Partition function of an Ising ferromagnet on the Pappus graph

Spins σ = ±1 on sites a to r have H = −ΣJσσ′ over 27 bonds.
J = 1: ab, af, ar, bc, bi, cd, cn, de, dk, ef, ep, fg, gh, gl, hi, ho, ij, jk, jq, kl, lm, mn, mr, no, op, pq, qr
Bound ln Z at kT = 2.

Bounds are rounded outwards (lower ones down, upper ones up), and the gaps between them come from the printed numbers.

As a trial state, keep only the tree af, ar, bi, cn, de, ep, fg, gh, gl, hi, ho, ij, jq, kl, lm, no, op. Correlations multiply along it, with t = tanh(1/2) = 0.4621, so the other bonds' J⟨σσ⟩ are: ab via fghi, t⁵; bc via ihon, t⁵; cd via nope, t⁵; dk via epohgl, t⁷; ef via pohg, t⁵; jk via ihgl, t⁵; mn via lgho, t⁵; mr via lgfa, t⁵; pq via ohij, t⁵; qr via jihgfa, t⁷. Gibbs–Bogoliubov adds (8t⁵ + 2t⁷)/T to 18 ln 2 + 17 ln cosh(1/2), so ln Z ≥ 14.607. Retuning the tree's correlations gives 14.667, with gh moving most, to 0.67.

If a random tree contains each bond with probability ρ, then H is the mean of tree models with couplings J/ρ, and convexity bounds ln Z from above. With the two trees
ab, af, bc, bi, cn, dk, ep, gh, hi, ho, ij, jk, kl, mr, op, pq, qr
ab, ar, bi, cd, de, dk, ef, ep, fg, gl, ho, ij, jq, lm, mn, no, pq
equally likely, ln Z ≤ 18 ln 2 + 7 ln cosh(1/2) + 10 ln cosh(1) ≤ 17.656. Over all 1,259,712 spanning trees, ρ is the effective resistance: 17/27 on every bond. That gives 17.354.

Any n sites can hold Σρ ≤ n − 1, and within that limit the best ρ evens out |J|/ρ. The densest part is the whole graph, with Σ|J| = 27 for 17 tree bonds. So ln Z ≤ 18 ln 2 + 17 ln cosh(27/34) ≤ 17.354, whatever the signs.

Splitting Z by the relative signs of some spins merges them into one, which feels the sum of their fields. Each line bounds one branch's ln Z with its own best ρ, after any constant ΣJσσ′/T among the merged spins.
a = c: field 2b + d + f + n + r; 17 ln 2 + ln cosh(1) + 15 ln cosh(5/6) ≤ 16.916
a = −c: field −d + f − n + r; 17 ln 2 + 15 ln cosh(4/5) + ln cosh(1/2) ≤ 16.265
a = c = e: field 2b + 2d + 2f + n + p + r; 16 ln 2 + 3 ln cosh(1) + 12 ln cosh(7/8) ≤ 16.4967
a = c = −e: field 2b + n − p + r; 16 ln 2 + ln cosh(1) + 12 ln cosh(19/24) + 2 ln cosh(1/2) ≤ 15.1873
a = −c = e: field 2f − n + p + r; 16 ln 2 + ln cosh(1) + 12 ln cosh(19/24) + 2 ln cosh(1/2) ≤ 15.1873
a = −c = −e: field −2d − n − p + r; 16 ln 2 + ln cosh(1) + 12 ln cosh(19/24) + 2 ln cosh(1/2) ≤ 15.1873
a = c = e = m: field 2b + 2d + 2f + l + 2n + p + 2r; 15 ln 2 + 5 ln cosh(1) + 9 ln cosh(17/18) ≤ 16.0954
a = c = e = −m: field 2b + 2d + 2f − l + p; 15 ln 2 + 3 ln cosh(1) + 9 ln cosh(5/6) + 2 ln cosh(1/2) ≤ 14.7576
a = c = −e = m: field 2b + l + 2n − p + 2r; 15 ln 2 + 3 ln cosh(1) + 9 ln cosh(5/6) + 2 ln cosh(1/2) ≤ 14.7576
a = c = −e = −m: field 2b − l − p; 15 ln 2 + ln cosh(1) + 9 ln cosh(13/18) + 4 ln cosh(1/2) ≤ 13.4792
a = −c = e = m: field 2f + l + p + 2r; 15 ln 2 + 2 ln cosh(1) + 9 ln cosh(7/9) + 3 ln cosh(1/2) ≤ 14.1104
a = −c = e = −m: field 2f − l − 2n + p; 15 ln 2 + 2 ln cosh(1) + 5 ln cosh(4/5) + 4 ln cosh(3/4) + 3 ln cosh(1/2) ≤ 14.1120
a = −c = −e = m: field −2d + l − p + 2r; 15 ln 2 + 2 ln cosh(1) + 5 ln cosh(4/5) + 4 ln cosh(3/4) + 3 ln cosh(1/2) ≤ 14.1120
a = −c = −e = −m: field −2d − l − 2n − p; 15 ln 2 + 2 ln cosh(1) + 9 ln cosh(7/9) + 3 ln cosh(1/2) ≤ 14.1104
The table sums Z over these branches and those of further splits, giving each its own retuned tree for the lower bound. The spins are picked greedily for the upper bound, in an untimed search. Gaps are relative to ln Z − 18 ln 2, which by enumeration is 3.540.
spins merged | ln Z ≥ | ln Z ≤ | gap | time
ac | 15.339 | 17.336 | 56% | 0.2 s
ace | 15.475 | 17.090 | 46% | 0.4 s
acem | 15.609 | 16.860 | 35% | 0.5 s
acemg | 15.726 | 16.741 | 29% | 0.9 s
acemgo | 15.845 | 16.418 | 16% | 2 s
acemgoi | 15.904 | 16.391 | 14% | 3 s
acemgoik | 15.978 | 16.163 | 5.2% | 3 s

Of 18 rings of 6 bonds, none is frustrated. Enumeration gives the levels −27 (×2), −21 (×36), −19 (×54), −17 (×108), … and ln Z = 16.017. Bethe's choice ρ = 1 gives 15.720, which the bounds already show to be too low. At other temperatures, without branching, ln Z is bounded as follows.
T | tree ≥ | exact | reweighted ≤
8 | 12.60 | 12.69 | 12.81
4 | 13.00 | 13.32 | 13.79
1 | 27.71 | 27.75 | 28.39
1/2 | 54.69 | 54.69 | 54.73